Positive operators on three qubits: is (A + B)² ≥ A²?

X, Y, Z are Pauli matrices, and a string is a product of them. Show that A and B are nonnegative, and decide whether (A + B)² ≥ A², as it would be for numbers.
  (a) A = 5 − 3X₃ + 3Z₃; B = 6 − 3Z₁X₂ + Y₁Y₂ − 4Y₂Y₃
  (b) A = 6 − 3X₃ + 3Z₃; B = 8 + 2Z₁X₂ − 4Y₁Y₂ + 3Y₂Y₃
  (c) A = 4 + 3X₃ − Z₃; B = 8 − 2Z₁X₂ + 3Y₁Y₂ − 4Y₂Y₃

Bounds are rounded outwards (lower ones down, upper ones up).

(a) A sum Σ aP of mutually anticommuting strings squares to Σ a², so it is at least −√(Σ a²). Splitting the terms into such groups,
  −3X₃ + 3Z₃ ≥ −√(9 + 9) = −3√2
and A ≥ 5 − 3√2 ≥ 0.75. Likewise
  −3Z₁X₂ − 4Y₂Y₃ ≥ −√(9 + 16) = −5
  Y₁Y₂ ≥ −1
and B ≥ 0. If A and B commuted, that would settle it. But AB − BA = 24iY₂Z₃ + 24iY₂X₃.

Anticommuting pairs drop out of the symmetric product: AB + BA = 60 + 18Z₁X₂X₃ − 6Y₁Y₂X₃ − 36X₃ − 18Z₁X₂Z₃ + 6Y₁Y₂Z₃ + 36Z₃ − 30Z₁X₂ + 10Y₁Y₂ − 40Y₂Y₃, and B² = 62 − 6X₁Z₂ − 36Z₁X₂ − 8Y₁Y₃ + 12Y₁Y₂ − 48Y₂Y₃. The question is whether M = (A + B)² − A² = AB + BA + B² = 122 + 2H is nonnegative, where H = 9Z₁X₂X₃ − 3Y₁Y₂X₃ − 18X₃ − 9Z₁X₂Z₃ + 3Y₁Y₂Z₃ + 18Z₃ − 33Z₁X₂ + 11Y₁Y₂ − 44Y₂Y₃ − 3X₁Z₂ − 4Y₁Y₃.

Take the state (unnormalized, with Z = 1 on ↑):
  4|↑↑↑⟩ + |↑↑↓⟩ + 2|↑↓↑⟩ − 4|↑↓↓⟩ − 2|↓↑↑⟩ + 4|↓↑↓⟩ + 4|↓↓↑⟩ + |↓↓↓⟩ on sites 1, 2 and 3, with ⟨X₃⟩ = ⟨X₁Z₂⟩ = −8/37, ⟨Z₃⟩ = 3/37, ⟨Y₁Y₂⟩ = −1, ⟨Y₁Y₃⟩ = −36/37, ⟨Z₁X₂⟩ = ⟨Y₁Y₂X₃⟩ = 8/37, ⟨Y₂Y₃⟩ = 36/37, ⟨Y₁Y₂Z₃⟩ = −3/37, ⟨Z₁X₂X₃⟩ = −28/37, ⟨Z₁X₂Z₃⟩ = 24/37
This gives ⟨H⟩ = 9·(−28/37) − 3·(8/37) − 18·(−8/37) − 9·(24/37) + 3·(−3/37) + 18·(3/37) − 33·(8/37) + 11·(−1) − 44·(36/37) − 3·(−8/37) − 4·(−36/37) = −2390/37 ≤ −64.5945. Then ⟨M⟩ = 122 + 2·(−2390/37) = −266/37 ≤ −7.1891, so the inequality is false. M's least eigenvalue (uncertified) is about −7.363.

(b) Grouping the terms,
  −3X₃ + 3Z₃ ≥ −√(9 + 9) = −3√2
and A ≥ 6 − 3√2 ≥ 1.75. Likewise
  2Z₁X₂ + 3Y₂Y₃ ≥ −√(4 + 9) = −√13
  −4Y₁Y₂ ≥ −4
and B ≥ 4 − √13 ≥ 0.39. But AB − BA = −18iY₂Z₃ − 18iY₂X₃.

Now AB + BA = 96 − 12Z₁X₂X₃ + 24Y₁Y₂X₃ − 48X₃ + 12Z₁X₂Z₃ − 24Y₁Y₂Z₃ + 48Z₃ + 24Z₁X₂ − 48Y₁Y₂ + 36Y₂Y₃, and B² = 93 − 16X₁Z₂ + 32Z₁X₂ − 24Y₁Y₃ − 64Y₁Y₂ + 48Y₂Y₃. The question is whether M = AB + BA + B² = 189 + 4H is nonnegative, where H = −3Z₁X₂X₃ + 6Y₁Y₂X₃ − 12X₃ + 3Z₁X₂Z₃ − 6Y₁Y₂Z₃ + 12Z₃ + 14Z₁X₂ − 28Y₁Y₂ + 21Y₂Y₃ − 4X₁Z₂ − 6Y₁Y₃.

Take the state:
  5|↑↑↓⟩ − 3|↑↓↑⟩ − 4|↑↓↓⟩ − 3|↓↑↑⟩ − 4|↓↑↓⟩ − 5|↓↓↓⟩ on sites 1, 2 and 3, with ⟨X₃⟩ = ⟨Y₁Y₂X₃⟩ = 12/25, ⟨Z₃⟩ = ⟨Y₁Y₂Z₃⟩ = −16/25, ⟨X₁Z₂⟩ = ⟨Z₁X₂⟩ = −4/5, ⟨Y₁Y₂⟩ = 1, ⟨Y₁Y₃⟩ = ⟨Y₂Y₃⟩ = ⟨Z₁X₂X₃⟩ = −3/5, ⟨Z₁X₂Z₃⟩ = 4/5
This gives ⟨H⟩ = −3·(−3/5) + 6·(12/25) − 12·(12/25) + 3·(4/5) − 6·(−16/25) + 12·(−16/25) + 14·(−4/5) − 28 + 21·(−3/5) − 4·(−4/5) − 6·(−3/5) = −47.52. Then ⟨M⟩ = 189 + 4·(−47.52) = −1.08, so the inequality is false. M's least eigenvalue is about −1.252.

(c) Grouping the terms,
  3X₃ − Z₃ ≥ −√(9 + 1) = −√10
and A ≥ 4 − √10 ≥ 0.83. Likewise
  −2Z₁X₂ − 4Y₂Y₃ ≥ −√(4 + 16) = −2√5
  3Y₁Y₂ ≥ −3
and B ≥ 5 − 2√5 ≥ 0.52. But AB − BA = −24iY₂Z₃ − 8iY₂X₃.

Now AB + BA = 64 − 12Z₁X₂X₃ + 18Y₁Y₂X₃ + 48X₃ + 4Z₁X₂Z₃ − 6Y₁Y₂Z₃ − 16Z₃ − 16Z₁X₂ + 24Y₁Y₂ − 32Y₂Y₃, and B² = 93 − 12X₁Z₂ − 32Z₁X₂ − 24Y₁Y₃ + 48Y₁Y₂ − 64Y₂Y₃. The question is whether M = AB + BA + B² = 157 + 2H is nonnegative, where H = −6Z₁X₂X₃ + 9Y₁Y₂X₃ + 24X₃ + 2Z₁X₂Z₃ − 3Y₁Y₂Z₃ − 8Z₃ − 24Z₁X₂ + 36Y₁Y₂ − 48Y₂Y₃ − 6X₁Z₂ − 12Y₁Y₃.

Take the state:
  6|↑↑↑⟩ − |↑↑↓⟩ + 3|↑↓↑⟩ − 5|↑↓↓⟩ − 3|↓↑↑⟩ + 5|↓↑↓⟩ + 6|↓↓↑⟩ − |↓↓↓⟩ on sites 1, 2 and 3, with ⟨X₃⟩ = −42/71, ⟨Z₃⟩ = 19/71, ⟨X₁Z₂⟩ = −46/71, ⟨Y₁Y₂⟩ = −1, ⟨Y₁Y₃⟩ = −54/71, ⟨Z₁X₂⟩ = 46/71, ⟨Y₂Y₃⟩ = 54/71, ⟨Y₁Y₂X₃⟩ = 42/71, ⟨Y₁Y₂Z₃⟩ = −19/71, ⟨Z₁X₂X₃⟩ = −66/71, ⟨Z₁X₂Z₃⟩ = 26/71
This gives ⟨H⟩ = −6·(−66/71) + 9·(42/71) + 24·(−42/71) + 2·(26/71) − 3·(−19/71) − 8·(19/71) − 24·(46/71) + 36·(−1) − 48·(54/71) − 6·(−46/71) − 12·(−54/71) = −5605/71 ≤ −78.9436. Then ⟨M⟩ = 157 + 2·(−5605/71) = −63/71 ≤ −0.8873, so the inequality is false. M's least eigenvalue is about −1.128.